Is there a gap in a qubit chain with the moves 001 ↔ 010 ↔ 100 and 011 ↔ 110?

Each site of an infinite chain has the states |0⟩, |1⟩, and H = Σhᵢ, where hᵢ acts on 3 consecutive sites as 3P₁ + P₂ + 2P₃, with orthogonal projectors on
P₁: |001⟩ − |010⟩ − |100⟩
P₂: |011⟩ + 2|110⟩
P₃: |111⟩
Bound Δ, the infimum of the positive spectrum over all finite defects and domain walls between zero-energy states.

All bounds are rounded outwards (lower ones down, upper ones up). The percentage width comes from the printed bounds, as does the percentage after “at least”, which is rounded down.

The moves conserve the count N(1). Up to period 3, the repeating pattern on which no term acts is 0.

Upper bounds. H maps a finite defect in such patterns only to other shapes and positions of it, and any positive level among these is at least Δ (z is the Bloch phase per step, tried at ±1). A search of hundreds of defects for low levels gave these examples:
- …000 1 000… only hops, in steps of 2. On it H = 3 − z − z⁻¹. At z = 1 this is 1.
- …000 11 000… reaches more than 1000 shapes. Keeping 3, 10, 40, 200, 1000 of them, always adding the narrowest neighbour (widths up to 4, 11, 41, 201, 1001), and minimizing ⟨H²⟩/⟨H⟩, which ignores zero modes, gives Δ ≤ 2.98, 0.132, 0.1215, 0.1215, 0.1215, the last at z = −1.

On 4 sites, h₁+h₂ splits the strings on which it acts into connected classes:
0001 0010 0100 1000: [[1,−1,−1,0], [−1,2,0,−1], [−1,0,2,1], [0,−1,1,1]], eigenvalues 0 (×2), 3 (×2)
0011 0101 0110 1001 1010 1100: [[6,−5,2,−5,0,0], [−5,5,0,5,0,0], [2,0,5,0,0,2], [−5,5,0,10,−5,−5], [0,0,0,−5,5,5], [0,0,2,−5,5,9]]/5, characteristic polynomial x²(25x⁴ − 200x³ + 496x² − 426x + 89), eigenvalues 0 (×2), 0.304, 1.22, 2.29, 4.18
0111 1101: [[11,2], [2,4]]/5, characteristic polynomial 5x² − 15x + 8, eigenvalues (15 − √65)/10, (15 + √65)/10
1011 1110: [[1,2], [2,14]]/5, characteristic polynomial 5x² − 15x + 2, eigenvalues (15 − √185)/10, (15 + √185)/10
1111: 4

On 5 sites, h₁+h₂+h₃ has these classes:
00001 00010 00100 01000 10000: [[1,−1,−1,0,0], [−1,2,0,−1,0], [−1,0,3,0,−1], [0,−1,0,2,1], [0,0,−1,1,1]], eigenvalues 0 (×2), 2, 3, 4
the 10 strings connected to 00011: eigenvalues 0, 0.0423, 0.406, 0.556, 1.68, …
the 10 strings connected to 00111: eigenvalues 0.0487, 0.395, 0.700, 0.931, …
01111 11011 11110: [[21,2,0], [2,5,2], [0,2,24]]/5, characteristic polynomial 25x³ − 250x² + 721x − 468, eigenvalues 0.910, 4.25, 4.84
10111 11101: [[11,2], [2,14]]/5, eigenvalues 2, 3
11111: 6

Lower bounds. Let εₘ be the least nonzero level of m consecutive terms with open ends. Terms more than 2 apart commute, so their products are ≥ 0, and ‖h‖ ≤ 3. Squaring the block and adding its translates, as Knabe did, then gives Δ ≥ (mεₘ − 2² × 3)/(m − 2), which no length below makes positive. More flexibly, a semidefinite program makes Σᵢⱼhᵢhⱼ/(m − |i − j|) − γΣhᵢ/m + Y⊗1 − 1⊗Y ≥ 0 on the block, where Y acts on the excited states of m − 1 terms, within each class of strings that they connect. Over all translates Y cancels and only distant products are missing, so H² ≥ γH and Δ ≥ γ.
m | largest matrix | εₘ ≥ | in the class of | unknowns in Y | γ | seconds
3 | 10 | 0.0423 | 00011 | 20 | fails (≈ −1.8) | 0.03
4 | 20 | 0.0415 | 000011 | 116 | fails (≈ −0.0050) | 0.05
5 | 35 | 0.0483 | 0000011 | 458 | 0.0969 | 0.2
6 | 70 | 0.0492 | 00000011 | 1733 | 0.109 | 2
7 | 126 | 0.0509 | 000000011 | 6503 | 0.1197 | 48
8 | 252 | 0.0516 | 0000000011 | – | not run | 0.08

What mattered at m = 6. Each version of that inequality is limited by a worst block state (uncertified), whose products at distance 0, 1, … add up to about the best γ, in units of its energy. With Y = 0 it has 2, 7, 5, 39, 15, 32% of its energy on successive terms, whereas Y forces equal shares.
version | % of its energy in the leading parts of h | products by distance | γ
Y = 0 | P₁: 87, P₂: 13 | 2.732, −0.735, −2.937, 0.016, 0.018, 0.0001 | none
no products beyond distance 2 | P₂: 69, P₁: 27, P₃: 4 | 1.580, −0.668, −0.915 | none
full | P₂: 90, P₁: 10 | 1.209, −0.750, −0.352, 0.0004, 0.002, 0.0004 | 0.109

So 0.1197 ≤ Δ ≤ 0.1215, a width of 1.5% of the upper bound. The level ε₈ ≤ 0.0517, with 1, 3, 5, 8, 10, 27, 30, 16% of its energy on successive terms, lies at least 56% below Δ: the ends put it inside the bulk gap.